Closed-form bounds for a C₂₃H₁₇ radical with four hexagons in the Hubbard model

The molecule is C₂₃H₁₇, with the SMILES [CH2]C=C1C=C(C=CC2=CC=CC=C2)C2=CC=CC3=CC=CC1=C32. Its 23 carbons, numbered in that order, have one π orbital each, and the 26 bonds are 1–2–…–13, 14–15–…–23, 3–22, 5–14, 8–13, 14–23 and 18–23. The Hamiltonian is H = −t Σ hᵢⱼ + U Σ nᵢ↑nᵢ↓, where hᵢⱼ = Σσ (c†ᵢσ cⱼσ + h.c.) hops along a bond. Here t = 1 and U = 12, so energies are in units of t.

We bracket E₀, the lowest energy of this finite lattice model with 23 π electrons, from the bond graph and its spectrum. Working figures are rounded, while bounds come from interval arithmetic.

Bounds are rounded outwards (lower ones down, upper ones up), and working figures to the nearest. Gaps and percentages come from the printed bounds.

The graph is bipartite, with the 12 atoms 1, 3, 5, 7, 9, 11, 13, 15, 17, 19, 21 and 23 on one sublattice and 11 on the other, so by Lieb's theorem the ground state has spin 1/2. Its adjacency matrix A has one zero eigenvalue, and the others are ±x, where y = x² solves y¹¹ − 26y¹⁰ + 289y⁹ − … − 315 = 0. So x = 2.51603, 2.15464, 1.91568, 1.84064, 1.47617, 1.28786, 1.10452, 1 (twice), 0.75284 and 0.58735. Dropping the repulsion gives E₀ ≥ −2Σx ≥ −31.272.

Langer and Mattis's bound splits H − 69 by spin, into two copies of Tσ + 3Σsᵢ(nᵢσ − ½), where Tσ is one spin's hopping and sᵢ = 2nᵢ,−σ − 1 = ±1 is conserved. With s the diagonal matrix of those signs, each is at least −½tr√(A² + 9 − 3(As + sA)). Changing sign on one sublattice reverses only the last term, so by concavity it can be dropped:
E₀ ≥ 69 − tr√(A² + 9) ≈ 69 − 2(3.9154 + 3.6936 + 3.5595 + 3.5197 + 3.3435 + 3.2647 + 3.1969 + 2×3.1623 + 3.0930 + 3.0570) − 3 = −7.9358, and the certified bound is E₀ ≥ −7.936.

Counting closed walks avoids the eigenvalues. From tr A² = 52, Jensen's inequality gives E₀ ≥ 69 − 23√(52/23 + 9) ≥ −8.182. The graph has 26 bonds, 36 two-bond paths, 51 three-bond paths, seven three-armed stars and four 6-cycles, so tr A⁴ = 2×26 + 4×36 = 196 and tr A⁶ = 2×26 + 12×36 + 6×51 + 12×7 + 12×4 = 922. The Gauss rule with these moments of y = x² has nodes at the roots of 902y² − 5507y + 4764, 1.0434 and 5.0619, with weights 16.0318 and 6.9682. It can only overestimate √(y + 9), whose fourth derivative is negative, so E₀ ≥ −7.938, which recovers 99% of the 0.246 that Jensen lost.

For upper bounds, let the two spins fill the negative levels of −A with opposite staggered potentials ±Δ. At Δ = 5.8, with ω = √(x² + Δ²), each eigenvalue ±x contributes −x²/ω to the hopping energy and Δ/ω to the total staggered moment.

x | eigenvalues | ω | x²/ω | Δ/ω
2.51603 | 2 | 6.3222 | 1.0013 | 0.9174
2.15464 | 2 | 6.1873 | 0.7503 | 0.9374
1.91568 | 2 | 6.1082 | 0.6008 | 0.9495
1.84064 | 2 | 6.0851 | 0.5568 | 0.9531
1.47617 | 2 | 5.9849 | 0.3641 | 0.9691
1.28786 | 2 | 5.9413 | 0.2792 | 0.9762
1.10452 | 2 | 5.9042 | 0.2066 | 0.9824
1.00000 | 4 | 5.8856 | 0.1699 | 0.9855
0.75284 | 2 | 5.8487 | 0.0969 | 0.9917
0.58735 | 2 | 5.8297 | 0.0592 | 0.9949
0.00000 | 1 | 5.8000 | 0.0000 | 1.0000

The hopping energy is −8.5100, and the moment per atom is m = 0.96893. Each atom's double occupancy is (1 − mᵢ²)/4, and uneven moments only lower the total, so this spin-density wave's repulsion is at most 69(1 − m²) ≈ 4.2211, and E₀ ≤ −4.288. A self-consistent unrestricted determinant reaches −4.292, with |n↑ − n↓| = 0.99 (1), 0.97 (2, 4, 6, 7, 9, 10, 11, 12, 13, 15, 16, 17, 19, 20, 21) and 0.96 (3, 5, 8, 14, 18, 22, 23) on the atoms in brackets.

A product of singlets puts the six-electron ground state on the hexagons {3, 4, 5, 14, 22, 23} and {8, 9, 10, 11, 12, 13} (at most −1.3998 each) and the two-electron one on 1–2, 6–7, 16–17, 18–19 and 20–21 (6 − √40 = −0.3246 each), and leaves one electron on atom 15. The other nine bonds average to zero, so E₀ ≤ −4.422.

With the product of singlets, −7.936 ≤ E₀ ≤ −4.422, a gap of 79% of that state's binding energy from separate atoms. Redoing the closed-form constructions at other U gives:

U | E₀ ≥ | ≤ spin-density wave | ≤ product of singlets | gap to the best of these
0.5 | −28.667 | −28.401 | −23.378 | 0.94%
1 | −26.344 | −25.538 | −21.009 | 3.2%
2 | −22.456 | −19.879 | −16.999 | 13%
4 | −16.964 | −11.965 | −11.479 | 42%
8 | −10.969 | −6.353 | −6.456 | 70%
16 | −6.165 | −3.231 | −3.351 | 84%